Closing an energy window from both sides: 7 electrons in 7 orbitals of the radical cation of propionitrile

C₃H₅N⁺, the radical cation of propionitrile (SMILES CCC#N, with its heavy atoms numbered from the left). Bond lengths in Å: C1–C2 1.49; C3–N 1.14. We keep 7 electrons in 7 localized ROHF/6-31G orbitals of the doublet, and freeze the other 22. Filled in the mean field: 1 = σ(C1–C2), 2 = sp(N), 3 = π(C3–N). Half filled: 4 = π′(C3–N). Empty: 5 = π*(C3–N), 6 = π*′(C3–N), 7 = σ*(C1–C2).

H = Σ h_pq E_pq + ½ Σ (pq|rs)(E_pq E_rs − δ_qr E_ps), where E_pq = a_p†a_q + b_p†b_q, and a and b annihilate up and down electrons. Our bounds are for this finite model, defined by these rounded integrals, with h_pq = h_qp, (pq|rs) = (qp|rs) = (rs|pq) and all others zero. Repulsion integrals under 8 were replaced by their mean field. All energies are in millihartree.
h11 = −2682, h22 = −3536, h33 = −3289, h44 = −3275, h55 = −2846, h66 = −2805, h77 = −1659, h12 = −6, h13 = −14, h14 = 51, h15 = −66, h16 = 6, h17 = 119, h24 = −16, h26 = −29, h35 = 312, h37 = −36, h45 = 1, h46 = 300, h47 = −3, h57 = 69, h67 = −33
(11|11) = 682, (11|22) = 168, (11|33) = 223, (11|44) = 225, (11|55) = 254, (11|66) = 261, (11|77) = 623, (22|22) = 788, (22|33) = 513, (22|44) = 525, (22|55) = 497, (22|66) = 472, (22|77) = 160, (33|33) = 547, (33|44) = 492, (33|55) = 537, (33|66) = 489, (33|77) = 211, (44|44) = 529, (44|55) = 483, (44|66) = 508, (44|77) = 214, (55|55) = 556, (55|66) = 507, (55|77) = 240, (66|66) = 547, (66|77) = 246, (77|77) = 623
(15|15) = 11, (17|17) = 147, (23|23) = 49, (24|24) = 56, (25|25) = 55, (26|26) = 50, (34|34) = 21, (35|35) = 163, (36|36) = 16, (45|45) = 15, (46|46) = 148, (56|56) = 22
(11|13) = −9, (11|14) = 27, (11|15) = −53, (11|16) = 21, (11|17) = −18, (11|35) = 51, (11|37) = −12, (11|46) = 56, (11|57) = 16, (22|13) = −9, (22|14) = −15, (22|15) = 26, (22|17) = −14, (22|24) = 13, (22|26) = 24, (22|35) = −178, (22|37) = 17, (22|46) = −181, (22|57) = −8, (33|14) = −16, (33|15) = 29, (33|16) = −10, (33|17) = −24, (33|35) = −46, (33|37) = 15, (33|46) = −49, (44|14) = −16, (44|15) = 23, (44|16) = −8, (44|17) = −26, (44|35) = −60, (44|37) = 13, (44|46) = −78, (55|13) = 8, (55|14) = −15, (55|15) = 29, (55|16) = −11, (55|17) = −33, (55|35) = −9, (55|37) = 13, (55|46) = −22, (66|13) = 8, (66|14) = −17, (66|15) = 24, (66|16) = −14, (66|17) = −37, (66|37) = 11, (77|13) = −8, (77|14) = 25, (77|15) = −47, (77|16) = 19, (77|17) = 13, (77|35) = 47, (77|37) = −14, (77|46) = 52, (77|57) = 12
(13|35) = 14, (13|46) = 10, (17|35) = −11, (17|46) = −14, (17|47) = 10, (17|57) = −19, (17|67) = 9, (23|25) = −49, (24|26) = −48, (24|35) = −9, (24|46) = −11, (26|35) = −11, (26|46) = −11, (34|56) = 18, (35|46) = 125, (35|57) = 8, (36|45) = 15

We want a narrow window on the energy E of the lowest doublet. Is the lower bound or the trial state more at fault? The variational 2-RDM (two-electron reduced density matrix) lower bound, or bootstrap, is a semidefinite program. Its unknowns are the one- and two-body moments (expectation values), and it minimizes ⟨H⟩ under conditions that the true state meets. The moments that it finds, the minimizer, need not be those of any state. They can be taken real, and averaged over spin rotations. For an open shell, averaging over rotations makes the program smaller but the bound weaker. We start with the sum rules ⟨N⟩ = 7, ⟨E_pq N⟩ = 7⟨E_pq⟩ and ⟨S²⟩ = ¾, and with ⟨O†O⟩ ≥ 0 for every O that removes two electrons (the P condition), adds two (Q) or moves one (G). At each step we try further conditions, going on to larger ones, up to a limit, if none gains much. We shortlist them by their results, and from that list keep the cheapest that gains at least nine tenths as much as the best. We then try some larger trial states, and take the smallest that would gain more than that condition did. As if full CI were out of reach, we allow at most 666 coefficients.

For orbital 1, say, α1 = a1†a1, β1 = b1†b1, α1′ = 1 − α1, n1 = E11, m1 = 2 − n1, q1 = n1 − 1, S1 is its spin, and z1, s1 and d1 project on zero, single and double occupation. A configuration lists the number of electrons in each orbital. The upper bound comes from a cheap configuration-interaction (CI) trial state, here CI in the configurations 2221000, 2201200, 2210110, 0221002, 2022010, 2021200, 2021020, 2111110 and 2201020, at −14410.565. Its main configurations, with their weights rounded down, are 2221000 95.2%, 2201200 1.9%, 2210110 1.5%, 0221002 0.54%, 2022010 0.36%, 2021020 0.16%. We start from the minimizer's likeliest configuration, and add others, now and later, in order of their gains in perturbation theory. Numbers are computed in floating point unless they are called proved. Proved bounds are rounded outwards. Unproved energies and gains can be off by 1 in their last digit, as we round them so that they add up. Working uses the printed numbers, an expectation value given without working uses the unrounded moments, and a 0 may be a small number rounded.

Step 1. P, Q and G give −14435.030, which leaves a gap of 24.465. We show a few of the moments, rounded, in units of 10⁻⁴. We mostly pick ones that differ a lot from the trial state's, or that a test below depends on.
moment | meaning | trial state | minimizer
d5 | π*(C3–N) doubly occupied | 210 | 299
q4 | excess electrons in π′(C3–N) | −122 | 2811
s4 | π′(C3–N) singly occupied | 9806 | 7065
m2n5 | holes in sp(N) times electrons in π*(C3–N) | 47 | 822
m3n5 | holes in π(C3–N) times electrons in π*(C3–N) | 954 | 1193
S3·S5 | spin correlation of π(C3–N) and π*(C3–N) | −114 | −157
E53E64 | electrons from π(C3–N) to π*(C3–N) and from π′(C3–N) to π*′(C3–N) | −1700 | −2540
Against the trial state, the minimizer changes the terms of H that move no electrons by +48.92. Among the others, it saves most on moving two electrons from π(C3–N) and π′(C3–N) to π*(C3–N) and π*′(C3–N) (−20.61), then a pair from π′(C3–N) to π*′(C3–N) (−19.16), then an electron from π′(C3–N) to π*′(C3–N) (−10.57).

Erdahl's T1 condition is ⟨O†O + OO†⟩ ≥ 0 for any sum O of products of three annihilators. The three-body terms cancel. T2 is like T1, but for products of a creator followed by two annihilators. The negative eigenvalues of the whole T1 matrix, over spin orbitals, add up to −4452 in those units, with most weight on products of the orbitals 235 (16%), 246 (10%), 236 (8%) and 446 (8%). Those of T2 add up to −10908, led by 5†46 (5%), 5†35 (5%), 6†36 (5%) and 6†35 (4%).

To find the numbered tests, we scan thousands of simple inequalities at the minimizer, and pick a few that it breaks, favouring short ones with a large estimated gain.

(1) The spin of π(C3–N) can couple to π*(C3–N) only while that holds one electron, and S3·S5 is −¾ in a singlet and ¼ in a triplet. So S3·S5 ≥ −¾ s5.
⟨¾ s5 + S3·S5⟩ = ¾(107) + (−157) ≈ −77, which is impossible. The trial state gives 5.9.

(2) X = α2′ + α3′ + β3′ − α5 − β5 takes integer values, so X(X − 1) ≥ 0.
⟨½X(X − 1)⟩ = ⟨α5 + β5 + α2′α3′ + α2′β3′ − α2′α5 − α2′β5 + α3′β3′ − α3′α5 − β3′α5 − α3′β5 − β3′β5 + α5β5⟩ = 352 + 352 + 105 + 97 − 204 − 207 + 178 − 351 − 246 − 246 − 351 + 299 = −222, which is impossible. The trial state gives 13.5.

Three sets in braces give the orbitals for each of O's three factors. We can ask that a few orbitals have a positive reduced density matrix, with only the electron numbers and spins that the other orbitals can complete. Its higher moments are new unknowns, shared with any other condition on those orbitals.
A condition's cost is its number of Lagrange multipliers: one for an equation or inequality, and r(r + 1)/2 for each spin block with r rows, which makes 3724 for P, Q and G. Its least eigenvalue is that of its matrix at the current minimizer, in the moments' units, with a row for each distinct product of operators. Its gain is the rise in the bound when we add it and solve again. A density matrix has a row for each allowed state. Higher moments are chosen to make the least eigenvalue as large as possible, even where kept conditions share them.
To search for good orbitals for a type of condition, we estimate the gains of many choices, solve with up to three of the most promising, and list the best. Other candidates may just take the orbitals of a numbered test. In all we solve with 11 conditions, and list 7.
condition | cost | least eigenvalue | gain
density matrix of {3,5} | 15 | −17 | 0.800
(1) for every choice of orbitals | 42 | – | 0.314
density matrix of {2,3,5} | 105 | −8.9 | 4.832
(2) for every choice of orbitals | 105 | – | 1.793
T2 on {4,6}†{3,5}{4,5,6} | 308 | −100 | 2.182
density matrices of {2,3,5}, {2,4,6} and {3,5,6} | 315 | −13 | 8.968
T1 on {5,6}{2,3,6}{2,3,4,6} | 396 | −154 | 7.878
We keep the density matrices of {2,3,5}, {2,4,6} and {3,5,6}, and the gap falls to 15.497.

We can also lower the upper bound. The trial state has 14 coefficients, one for each spin-adapted configuration, and we try some with more.
trial state | coefficients | fall in energy
CI with at most one singly occupied orbital | 140 | −16.270
multireference CISD (up to two electrons moved from 2221000 or 2201200) | 274 | 2.761
multireference CISD (up to two electrons moved from 2221000, 2201200 or 2210110) | 400 | 3.657
CI with at most three singly occupied orbitals | 560 | 3.475
The condition gained more, so the trial state stays.

Step 2.
moment | meaning | trial state | minimizer
q4 | excess electrons in π′(C3–N) | −122 | 1711
s4 | π′(C3–N) singly occupied | 9806 | 7960
m3q4 | holes in π(C3–N) times excess electrons in π′(C3–N) | −158 | 1695
S4·S5 | spin correlation of π′(C3–N) and π*(C3–N) | 0 | 151
E53E64 | electrons from π(C3–N) to π*(C3–N) and from π′(C3–N) to π*′(C3–N) | −1700 | −2280

The negative eigenvalues of T1 add up to −3319, led by 345 (10%), 236 (8%), 346 (5%) and 245 (5%). Those of T2 add up to −7487, led by 5†45 (4%), 6†36 (4%), 3†17 (3%) and 4†17 (3%).

(3) X = β4 + α5 + β6 − α2′ − α3′ takes integer values, so X(X − 1) ≥ 0.
⟨½X(X − 1)⟩ = ⟨α2′ + α3′ + α2′α3′ − α2′β4 − α2′α5 − α2′β6 − α3′β4 − α3′α5 − α3′β6 + β4α5 + β4β6 + α5β6⟩ = 210 + 1226 + 63 − 147 − 99 − 106 − 1076 − 330 − 127 + 129 + 51 + 103 = −103, which is impossible. The trial state gives 4.9.

(4) W = S3·S5 − 3 S4·S5 vanishes unless π*(C3–N) has an unpaired electron. If only orbital 3 has one too, W ≥ −¾, and if only 4 has, W ≥ −¾. If both have, W is −½ in the quartet and ½ ± ½√13 in the doublets. So, rounding down, W ≥ −(11/8) s5.
⟨(11/8) s5 + S3·S5 − 3 S4·S5⟩ = (11/8)(232) + (−145) − 3(151) = −279, which is impossible. The trial state gives 105. Mixing in 279/384 ≈ 73% of the trial state would repair it, so alone it can close at most that much of the gap.

Doublet or quartet limits O to that spin.
We solve with 10 conditions, and list 8.
condition | cost | least eigenvalue | gain
(3) alone | 1 | – | 0.835
(4) alone | 1 | – | 0.420
density matrix of {3,4,5} | 105 | −14 | 1.122
density matrices of {3,4,5} and {4,5,6} | 210 | −14 | 1.560
T1 on {3,4}{3,4,6}{1,3,4,5} | 281 | −181 | 1.387
T1 on {5,6}{2,3,6}{2,3,4,6} | 396 | −165 | 1.953
doublet T2 on {4,5,6}†{3,4,6}{3,5,6} | 903 | −125 | 0.890
density matrix of {3,4,5,6} | 943 | −4.2 | 8.201
We keep the density matrix of {3,4,5,6}, and the gap falls to 7.296.

trial state | coefficients | fall in energy
the same CI with 2220010 and 2200210 added | 16 | 0.785
the same CI with 2220010, 2200210, 0201202 and 0210112 added | 19 | 1.455
multireference CISD (up to two electrons moved from 2221000 or 2201200) | 274 | 2.761
CISDT (up to three electrons moved from 2221000) | 465 | 2.813
The condition gained more, so the trial state stays.

Step 3.
moment | meaning | trial state | minimizer
q4 | excess electrons in π′(C3–N) | −122 | 282
s4 | π′(C3–N) singly occupied | 9806 | 9308
z1 | σ(C1–C2) empty | 54 | 69
E31 | an electron from σ(C1–C2) to π(C3–N) | 0 | 104
E53 | an electron from π(C3–N) to π*(C3–N) | 0 | −23
Against the trial state, the minimizer changes the terms of H that move no electrons by +20.17. Among the others, it saves most on moving an electron from π(C3–N) to π*(C3–N) (−4.18), then two electrons from π(C3–N) and π′(C3–N) to π*(C3–N) and π*′(C3–N) (−4.14), then an electron from π′(C3–N) to π*′(C3–N) (−3.41).

The negative eigenvalues of T1 add up to −1211, led by 147 (13%), 137 (10%), 127 (9%) and 157 (8%). Those of T2 add up to −4134, led by 5†17 (5%), 1†15 (4%), 6†17 (3%) and 1†23 (3%).

(5) This tests the amplitude for moving an electron from σ(C1–C2) to π(C3–N) with the T2 operators u = b1†a1a5 and v = b1†a3a5, writing (u,v) for ⟨u†v + vu†⟩.
(u,u) = ⟨α1β1′α5 + α1′β1α5′⟩ = ⟨α1′ − α1′β1′ − α1′α5 + β1′α5⟩ = 81 − 69 − 23 + 21 = 10
(v,v) = ⟨β1′α3α5 + β1α3′α5′⟩ = ⟨α3′ − β1′α3′ + β1′α5 − α3′α5⟩ = 478 − 28 + 21 − 320 = 151
(u,v) = ⟨−a3†a1 + a3†a1β1′ + a3†a1α5⟩ = −52 + (−2) + (−15) = −69
For O = 3u + v, (O,O) = 9(10) + 151 + 6(−69) = −173, which is impossible. The trial state gives 4.1.

T2′ extends T2 by letting each of its two squares add its own single annihilators, on any of the same orbitals, to O.
We solve with 24 conditions, and list 9. From a long list like this one we also drop some at random, but never the best of all.
condition | cost | least eigenvalue | gain
(5) alone | 1 | – | 0.058
T1 on {5,6}{2,3,6}{2,3,4,6} | 396 | −8.8 | 0.035
density matrix of {1,3,5,7} | 943 | −0.78 | 0.672
doublet T2 on {2,4,5,6}†{1,7}{3,5,7} | 990 | −29 | 0.290
T1 on {1,7}{1,4,5,6}{2,3,6,7} | 1609 | −37 | 0.766
density matrices of {1,3,5,6} and {1,3,5,7} | 1886 | −0.79 | 0.781
doublet T2 on {1,2,3,4,5,6,7}†{1,7}{3,5,7} | 3003 | −32 | 0.609
all of T1 | 6958 | −43 | 1.332
T2′ on {1,3,5,6,7}†{1,5,7}{1,3,4,7} | 7363 | −53 | 0.979
The last addition has cut the gain of T1 on {5,6}{2,3,6}{2,3,4,6} from 1.953 to 0.035. We keep all of T1, and the gap falls to 5.964.

trial state | coefficients | fall in energy
the same CI with 2220010, 2200210, 0201202 and 0210112 added | 19 | 1.455
the same CI with 2220010, 2200210, 0201202, 0210112, 2012110, 2211100, 2121010 and 2201101 added | 27 | 2.244
CISD (up to two electrons moved from 2221000) | 169 | 1.771
CISDT (up to three electrons moved from 2221000) | 465 | 2.813
We move to the same CI with 2220010, 2200210, 0201202 and 0210112 added, at −14412.020, and the gap falls to 4.509.

Step 4.
moment | meaning | trial state | minimizer
m3 | holes in π(C3–N) | 587 | 845
q4 | excess electrons in π′(C3–N) | −142 | 107
s4 | π′(C3–N) singly occupied | 9782 | 9499
E53 | an electron from π(C3–N) to π*(C3–N) | −76 | 3
E64 | an electron from π′(C3–N) to π*′(C3–N) | 224 | 208

The whole T1 matrix has hardly any negative part. The negative eigenvalues of T2 add up to −423, led by 7†17 (9%), 5†17 (8%), 5†35 (6%) and 6†17 (6%).

We solve with 7 conditions, and list 6.
condition | cost | least eigenvalue | gain
density matrix of {1,4,6,7} | 943 | −0.52 | 0.064
density matrices of {1,3,6,7} and {1,4,6,7} | 1886 | −0.53 | 0.092
T2′ on {1,3,5,6,7}†{1,5,7}{1,3,4,7} | 7363 | −15 | 0.153
T2 on {1,3,4,5,6,7}†{1,3,7}{1,3,5,6,7} | 9486 | −22 | 0.129
doublet T2 on {1,3,4,5,6,7}†{1,3,5,7}{1,5,6,7} | 9591 | −23 | 0.123
quartet T2 | 10878 | −7.3 | 0.073
We keep T2′ on {1,3,5,6,7}†{1,5,7}{1,3,4,7}, and the gap falls to 4.356.

trial state | coefficients | fall in energy
the same CI with 2012110, 2121010, 2201101 and 1220011 added | 27 | 0.917
the same CI with 2012110, 2121010, 2201101, 1220011, 2020210, 2002210, 2112100 and 1211101 added | 36 | 1.295
multireference CISD (up to two electrons moved from 2221000, 2201200 or 2210110) | 400 | 2.202
CISDT (up to three electrons moved from 2221000) | 465 | 1.358
We move to the same CI with 2012110, 2121010, 2201101 and 1220011 added, at −14412.937, and the gap falls to 3.439.

We stop here, as the conditions' gains have become small next to their total so far.

These four additions cost 15579. Leaving out each addition in turn would lose 0.500, 4.456, 0.506 and 0.153. For comparison, with the last trial state, P, Q and G would leave 8.968 with all of T1 at a cost of 6958, or 2.563 with all of T2′ at a cost of 74781.

For the member of the multiplet with Sz = S, which S₊ annihilates, instead of the average over rotations, P, Q and G alone would cost 10675 and leave an energy gap of 7.820.

For the conditions that we kept, the Lagrange multipliers write H as a constant plus terms with nonnegative expectation values (a sum-of-squares certificate, too long to print). Rounding them and the trial state, checking in exact arithmetic and rounding the result outwards proves −14416.376 ≤ E ≤ −14412.937.
Evaluating the certificate in the trial state shows where the remaining gap is, rounded so as to add up: 0.279 in P, 0.233 in Q, 1.495 in G, 0.289 in the density matrices of {2,3,5}, {2,4,6} and {3,5,6}, 0.354 in the density matrix of {3,4,5,6}, 0.511 in all of T1 and 0.278 in T2′ on {1,3,5,6,7}†{1,5,7}{1,3,4,7}. Full CI, which is affordable here, gives −14414.437, so 1.500 of the gap is the trial state's own error.